Order of two Bloch levels at M in a hexagonal lattice with space group P6₃cm

A particle in the infinite continuum has H = −∇² + V, with

V = 0.3 C₁ − 0.2 C₂
C₁ = [cos x + cos y + cos(x − y)] sin 2z
C₂ = [sin(2x − y) − sin(x − 2y) − sin(x + y)] sin z

The coordinates are the phases bᵢ·r of the cell's reciprocal basis, so ∇² = ∂x² + ∂x∂y + ∂y² + 0.25∂z², with energies in units of ħ²b₁²/2m. Reciprocal vectors G = (h, j, l) have integer entries, and |G|² = h² + hj + j² + 0.25l².

At Bloch vector k = (1/2, 0, 0), sector A is odd under (x, y, z) → (−x, −x + y, z) and (−x, −y, z + π). Sector B is even under (−x, −x + y, z) and (−x, −y, z + π). Bound their lowest levels, E_A and E_B, and Δ = E_B − E_A.

Bounds are rounded outwards (lower ones down, upper ones up). Percentages and bounds on Δ come from the printed numbers.

Term by term V ≥ −(0.3×3 + 0.2×3) = −1.5, and subdividing the cell proves V ≥ v = −0.901.

Sector A has symmetrized waves of kinetic energy 0.25, 1.25, 1.25, …, of which 18 are needed.

function | kinetic energy t | mean square
f₁ = sin(x/2) | 0.25 | 1/2
f₂ = sin(x/2) sin 2z | 1.25 | 1/4
f₃ = sin(3x/2 − y) + sin(x/2 + y) | 1.75 | 1
f₄ = cos(3x/2 − y) cos z − cos(x/2 + y) cos z | 2 | 1/2
f₅ = cos(3x/2 − y) sin z − cos(x/2 + y) sin z | 2 | 1/2
f₆ = sin(3x/2) | 2.25 | 1/2
f₇ = sin(3x/2 − y) sin 2z + sin(x/2 + y) sin 2z | 2.75 | 1/2
f₈ = sin(3x/2) sin 2z | 3.25 | 1/4
f₉ = cos(3x/2 − 2y) cos z − cos(x/2 − 2y) cos z | 3.5 | 1/2
f₁₀ = cos(3x/2 − 2y) sin z − cos(x/2 − 2y) sin z | 3.5 | 1/2
f₁₁ = cos(3x/2 − y) cos 3z − cos(x/2 + y) cos 3z | 4 | 1/2
f₁₂ = sin(x/2) cos 4z | 4.25 | 1/4
f₁₃ = cos(5x/2 − y) cos z − cos(3x/2 + y) cos z | 5 | 1/2
f₁₄ = cos(5x/2 − y) sin z − cos(3x/2 + y) sin z | 5 | 1/2
f₁₅ = cos(3x/2 − 2y) cos 3z − cos(x/2 − 2y) cos 3z | 5.5 | 1/2
f₁₆ = sin(3x/2 − y) cos 4z + sin(x/2 + y) cos 4z | 5.75 | 1/2
f₁₇ = sin(3x/2) cos 4z | 6.25 | 1/4
f₁₈ = cos(5x/2 − y) cos 3z − cos(3x/2 + y) cos 3z | 7 | 1/2

C₁f₁ = −(1/2) f₂ + (1/2) f₇ + (1/2) f₈
C₂f₁ = (1/2) f₅ + (1/2) f₁₀ − (1/2) f₁₄
Vf₁ = −0.15 f₂ − 0.1 f₅ + 0.15 f₇ + 0.15 f₈ − 0.1 f₁₀ + 0.1 f₁₄
C₁f₂ = −(1/4) f₁ + (1/4) f₃ + (1/4) f₆ + (1/4) f₁₂ − (1/4) f₁₆ − (1/4) f₁₇
C₂f₂ = (1/4) f₄ + (1/4) f₉ − (1/4) f₁₁ − (1/4) f₁₃ − (1/4) f₁₅ + (1/4) f₁₈
Vf₂ = −0.075 f₁ + 0.075 f₃ − 0.05 f₄ + 0.075 f₆ − 0.05 f₉ + 0.05 f₁₁ + 0.075 f₁₂ + 0.05 f₁₃ + 0.05 f₁₅ − 0.075 f₁₆ − 0.075 f₁₇ − 0.05 f₁₈

So f₁ has energy θ = 0.25, and squared couplings (after normalization) w₂ = 0.15²/2 = 0.01125, w₅ = 0.1² = 0.01, w₇ = 0.15² = 0.0225, w₈ = 0.15²/2 = 0.01125, w₁₀ = 0.1² = 0.01 and w₁₄ = 0.1² = 0.01. Orthogonal to f₁ and f₂, H ≥ t + v ≥ 1.25 − 0.901 = 0.349. So E = 0.2017 is a lower bound if the Schur complement of H − E on f₁ and f₂ is nonnegative. Each other function lowers that by at most the product of its couplings over t + v − E, which leaves 1/2 × [[a, b], [b, c]], with
a = 0.0483 − 0.01/0.8973 − 0.0225/1.6473 − 0.01125/2.1473 − 0.01/2.3973 − 0.01/3.8973 ≥ 0.01152
c = 0.52415 − 0.01125/0.6473 − 0.0025/0.8973 − 0.005625/1.1473 − 0.0025/2.3973 − 0.0025/2.8973 − 0.0028125/3.1473 − 0.0025/3.8973 − 0.0025/4.3973 − 0.005625/4.6473 − 0.0028125/5.1473 − 0.0025/5.8973 ≥ 0.49289
b = −0.075
As a > 0 and ac ≥ b², E_A ≥ 0.2017. From above, f₁ + u f₂ has energy (0.25 − 0.15 u + 0.625 u²)/(1 + 0.5 u²), and u = 0.15 gives E_A ≤ 0.2389.

Sector B starts at t = 0.25, 0.75, 1, …, of which 19 are needed.

function | t | mean square
g₁ = cos(x/2) | 0.25 | 1/2
g₂ = sin(x/2 − y) cos z | 1 | 1/4
g₃ = cos(x/2) sin 2z | 1.25 | 1/4
g₄ = cos(3x/2 − y) + cos(x/2 + y) | 1.75 | 1
g₅ = cos(x/2 − y) sin 2z | 1.75 | 1/4
g₆ = sin(3x/2 − y) sin z − sin(x/2 + y) sin z | 2 | 1/2
g₇ = cos(3x/2 − y) sin 2z + cos(x/2 + y) sin 2z | 2.75 | 1/2
g₈ = sin(x/2 − y) cos 3z | 3 | 1/4
g₉ = cos(3x/2) sin 2z | 3.25 | 1/4
g₁₀ = cos(3x/2 − 2y) + cos(x/2 − 2y) | 3.25 | 1
g₁₁ = sin(3x/2 − 2y) sin z + sin(x/2 − 2y) sin z | 3.5 | 1/2
g₁₂ = cos(x/2) cos 4z | 4.25 | 1/4
g₁₃ = sin(5x/2 − y) sin z − sin(3x/2 + y) sin z | 5 | 1/2
g₁₄ = sin(5x/2 − 2y) cos z − sin(x/2 + 2y) cos z | 5.5 | 1/2
g₁₅ = cos(3x/2 − y) cos 4z + cos(x/2 + y) cos 4z | 5.75 | 1/2
g₁₆ = sin(3x/2 − 3y) cos z | 7 | 1/4
g₁₇ = cos(3x/2 − 2y) cos 4z + cos(x/2 − 2y) cos 4z | 7.25 | 1/2
g₁₈ = sin(5x/2 − 2y) cos 3z − sin(x/2 + 2y) cos 3z | 7.5 | 1/2
g₁₉ = sin(3x/2 − 3y) cos 3z | 9 | 1/4

C₁g₁ = (1/2) g₃ + g₅ + (1/2) g₇ + (1/2) g₉
C₂g₁ = (1/2) g₆ − (1/2) g₁₁ + (1/2) g₁₃
Vg₁ = 0.15 g₃ + 0.3 g₅ − 0.1 g₆ + 0.15 g₇ + 0.15 g₉ + 0.1 g₁₁ − 0.1 g₁₃
C₁g₅ = (1/2) g₁ + (1/4) g₄ + (1/4) g₁₀ − (1/2) g₁₂ − (1/4) g₁₅ − (1/4) g₁₇
C₂g₅ = −(1/4) g₂ + (1/4) g₈ + (1/4) g₁₄ − (1/4) g₁₆ − (1/4) g₁₈ + (1/4) g₁₉
Vg₅ = 0.15 g₁ + 0.05 g₂ + 0.075 g₄ − 0.05 g₈ + 0.075 g₁₀ − 0.15 g₁₂ − 0.05 g₁₄ − 0.075 g₁₅ + 0.05 g₁₆ − 0.075 g₁₇ + 0.05 g₁₈ − 0.05 g₁₉

Here θ = 0.25, and w₃ = 0.15²/2 = 0.01125, w₅ = 0.3²/2 = 0.045, w₆ = 0.1² = 0.01, w₇ = 0.15² = 0.0225, w₉ = 0.15²/2 = 0.01125, w₁₁ = 0.1² = 0.01 and w₁₃ = 0.1² = 0.01. Keeping g₁ and g₅, with E = −0.152 below 0.75 − 0.901:
a = 0.402 − 0.01125/0.501 − 0.01/1.251 − 0.0225/2.001 − 0.01125/2.501 − 0.01/2.751 − 0.01/4.251 ≥ 0.3498
c = 0.951 − 0.00125/0.251 − 0.01125/1.001 − 0.00125/2.251 − 0.01125/2.501 − 0.01125/3.501 − 0.0025/4.751 − 0.005625/5.001 − 0.00125/6.251 − 0.005625/6.501 − 0.0025/6.751 − 0.00125/8.251 ≥ 0.9232
b = 0.15
As a > 0 and ac ≥ b², E_B ≥ −0.152. From above, g₁ + u g₅ has energy (0.25 + 0.3 u + 0.875 u²)/(1 + 0.5 u²), and u = −0.2 gives E_B ≤ 0.221.

So far −0.3909 ≤ Δ ≤ 0.0193, which leaves the order open. Now let P project on a sector's n functions of least kinetic energy, listed above or not. Ritz's upper bound ignores the rest. Schur's lower bound keeps the couplings to them, but lowers V to −0.901 among them. Aronszajn's lowers W = V + 0.901 ≥ 0 to WP(PWP)⁻¹PW, and also bounds the second level, which Temple's inequality needs.

sector | n | Ritz (upper) | Schur | Aronszajn | Temple | (upper − best lower)/splitting | time
A | 1 | 0.250 | 0.156 | 0.162 | −0.508 | 276% | 3 ms
A | 3 | 0.239 | 0.201 | 0.203 | 0.129 | 113% | 3 ms
A | 7 | 0.234 | 0.207 | 0.208 | 0.176 | 81% | 3 ms
A | 16 | 0.2178 | 0.2149 | 0.2149 | 0.2063 | 9.1% | 4 ms
A | 37 | 0.215567 | 0.215488 | 0.215489 | 0.214993 | 0.24% | 7 ms
A | 83 | 0.2155026 | 0.2154969 | 0.2154970 | 0.2154400 | 0.018% | 18 ms
A | 184 | 0.21549742 | 0.21549741 | 0.21549741 | 0.21549729 | 3.1×10⁻⁵% | 68 ms
B | 1 | 0.25 | −0.16 | −0.16 | no bound | 1285% | 4 ms
B | 4 | 0.25 | 0.09 | 0.11 | −1.06 | 439% | 4 ms
B | 9 | 0.209 | 0.170 | 0.172 | 0.050 | 116% | 5 ms
B | 21 | 0.1866 | 0.1829 | 0.1830 | 0.1545 | 11% | 7 ms
B | 47 | 0.18375 | 0.18356 | 0.18356 | 0.18103 | 0.60% | 12 ms
B | 105 | 0.1835873 | 0.1835811 | 0.1835812 | 0.1834407 | 0.019% | 32 ms
B | 234 | 0.18358163 | 0.18358162 | 0.18358162 | 0.18358145 | 3.1×10⁻⁵% | 0.1 s

Hence −0.03191580 ≤ Δ ≤ −0.03191578, and B is lower. Among all the levels at this k (uncertified), E_A is band 2 and E_B is band 1.

First-order perturbation theory gives Δ = 0, missing the splitting. Second order gives 0.25 − 0.01125/1 − 0.01/1.75 − 0.0225/2.5 − 0.01125/3 − 0.01/3.25 − 0.01/4.75 ≈ 0.21510 for A, which is provably too low, by about 1.2% of |Δ|. For B it gives 0.25 − 0.01125/1 − 0.045/1.5 − 0.01/1.75 − 0.0225/2.5 − 0.01125/3 − 0.01/3.25 − 0.01/4.75 ≈ 0.18510, which is provably too high, by about 4.8% of |Δ|.

Against E_B ≈ 0.1836, at n = 9 the Ritz value, 0.2081, is 0.0245 too high and the Schur bound, 0.1707, is 0.0129 too low. The omitted part of the state has mean kinetic energy 2.8 and mean potential −0.08 (uncertified), where the bound assumes −0.901. Giving every omitted function the least of their kinetic energies, 2, makes the Schur bound 0.1366, which multiplies its error by 3.6. Using the floor −1.5 instead makes the Schur bound 0.1419, which multiplies its error by 3.2.